An electron in a layer with image forces and an electric field: Temple and Lehmann bounds

In effective atomic units, H = −½ d²/dz² − 0.25/z + 5z acts in the 1D continuum region 0 < z < 1, with ψ = 0 on both walls. The 1/z term is the attraction to an image charge. The electric force is 5, towards the left wall. Enclose E, the second level.

Bounds, including intermediate ones, are rounded outwards (lower ones down, upper ones up). Gaps and percentages come from the printed numbers.

If E < ρ ≤ E₃, the third level, then (H − E)(H − ρ) ≥ 0. That gives Temple's E ≥ ⟨H⟩ − variance/(ρ − ⟨H⟩) whenever ⟨H⟩ < ρ. The term 5z is at least 0. Removing the wall at z = 1 lowers every level, to the Coulomb level n = 3, so E₃ ≥ −0.25²/(2·3²) ≥ −0.003473. A share 0.027 of the kinetic energy holds −0.25/z above its level n = 1, −0.03125/0.027. The other 0.973 sees the empty cavity, whose third level exceeds 44.41, so E₃ ≥ 0.973·44.41 − 0.03125/0.027 ≥ 42.05. The tangent 0.25/z ≤ (3/32)/z² + 1/6 turns the empty cavity's Bessel order 1/2 into 1/4. That function's third positive zero exceeds 9.042, so E₃ ≥ 9.042²/2 − 1/6 ≥ 40.71. Rounding down, take ρ = 42.

Put z = x and write ψ = f(x). On 0 < x < 1,
  Hf = [−2x f″ − (1 − 20x²)f]/(4x).
The measure is dx, and f needs f(0) = 0 and f(1) = 0. The first four basis functions are
  f₁ = x − x²,  Hf₁ = 3/4 + (1/4)x + 5x² − 5x³
  f₂ = x² − x³,  Hf₂ = −1 + (11/4)x + (1/4)x² + 5x³ − 5x⁴
  f₃ = x³ − x⁴,  Hf₃ = −3x + (23/4)x² + (1/4)x³ + 5x⁴ − 5x⁵
  f₄ = x⁴ − x⁵,  Hf₄ = −6x² + (39/4)x³ + (1/4)x⁴ + 5x⁵ − 5x⁶
i, j | ⟨fᵢ, fⱼ⟩ | ⟨fᵢ, Hfⱼ⟩ | ⟨Hfᵢ, Hfⱼ⟩
1, 1 | 1/30 | 11/48 | 197/112
1, 2 | 1/60 | 103/840 | 517/448
2, 2 | 1/105 | 31/336 | 15481/10080
1, 3 | 1/105 | 127/1680 | 9811/10080
2, 3 | 1/168 | 17/252 | 28853/20160
3, 3 | 1/252 | 557/10080 | 5815/3696
1, 4 | 1/168 | 16/315 | 17189/20160
2, 4 | 1/252 | 509/10080 | 593/440
3, 4 | 1/360 | 71/1584 | 2279/1408
4, 4 | 1/495 | 4283/110880 | 5102611/2882880

The 2×2 secular equation 112ε² − 3304ε + 17239 = 0 has roots 6.7724 and 22.728 (rounded up), so E ≤ 22.728. Lehmann's vector, which maximizes the Temple bound, is near
  f = 7f₁ − 15f₂ = 7x − 22x² + 15x³,
  Hf = 81/4 − (79/2)x + (125/4)x² − 110x³ + 75x⁴,
with ⟨H⟩ = 655/29 ≈ 22.586 and variance 175.6. Subtracting 175.6/19.41 ≈ 9.047 gives E ≥ 13.53.
The 3×3 secular equation 192ε³ − 15720ε² + 325232ε − 1535419 = 0 has roots 6.7307, 22.622 and 52.523 (rounded up), so E ≤ 22.622. Lehmann's vector is near
  f = 3f₁ − 7f₂ + f₃ = 3x − 10x² + 8x³ − x⁴,
  Hf = 37/4 − (43/2)x + 19x² − (199/4)x³ + 40x⁴ − 5x⁵,
with ⟨H⟩ = 10057/448 ≈ 22.449 and variance 170.90. Subtracting 170.90/19.551 ≈ 8.741 gives E ≥ 13.70.
The 4×4 secular equation ε⁴ − 182.0000ε³ + 9796.841ε² − 172164.6ε + 768111.4 ≈ 0 has roots 6.7261, 21.499, 52.399 and 101.38 (rounded up), so E ≤ 21.499. Lehmann's vector is near
  f = 2f₁ + 2f₂ − 19f₃ + 13f₄ = 2x − 21x³ + 32x⁴ − 13x⁵,
  Hf = −1/2 + 63x − (707/4)x² + 122x³ − (407/4)x⁴ + 160x⁵ − 65x⁶,
with ⟨H⟩ = 55161/2560 ≈ 21.547 and variance 3.243. Subtracting 3.243/20.45 ≈ 0.159 gives E ≥ 21.388.

More polynomials close the gap, which is given relative to Δ = E₃ − E ≈ 24.6:
functions | Ritz upper | Temple with Ritz's vector | Lehmann lower | gap/Δ | seconds
2 | 22.8 | 13.5 | 13.5 | 0.38 | 0.002
3 | 22.7 | 13.7 | 13.7 | 0.37 | 0.003
4 | 21.50 | 21.13 | 21.39 | 0.0045 | 0.004
5 | 21.486 | 21.268 | 21.409 | 0.0031 | 0.005
7 | 21.47650 | 21.47555 | 21.47617 | 1.3e-5 | 0.008
9 | 21.47648006 | 21.47647924 | 21.47647980 | 1.1e-8 | 0.01

The lower bound that each floor gives, with four functions (the last is min Hψ/ψ for a polynomial with two nodes):
floor | ρ | Lehmann
free atom | −0.003473 | no bound
shared kinetic energy | 42.05 | 21.391
inverse-square tangent | 40.71 | 21.380
local energy | 46 | 21.418
At ρ = 42, raising the lower bound from 21.39 to 21.47647980 closes 79% of the 4-function gap.

Local-energy bounds on the same level as the outer wall moves:
outer wall's z | lower | upper
0.7 | 40.923 | 40.924
0.9 | 25.763 | 25.764
1 | 21.476 | 21.477
1.3 | 14.379 | 14.380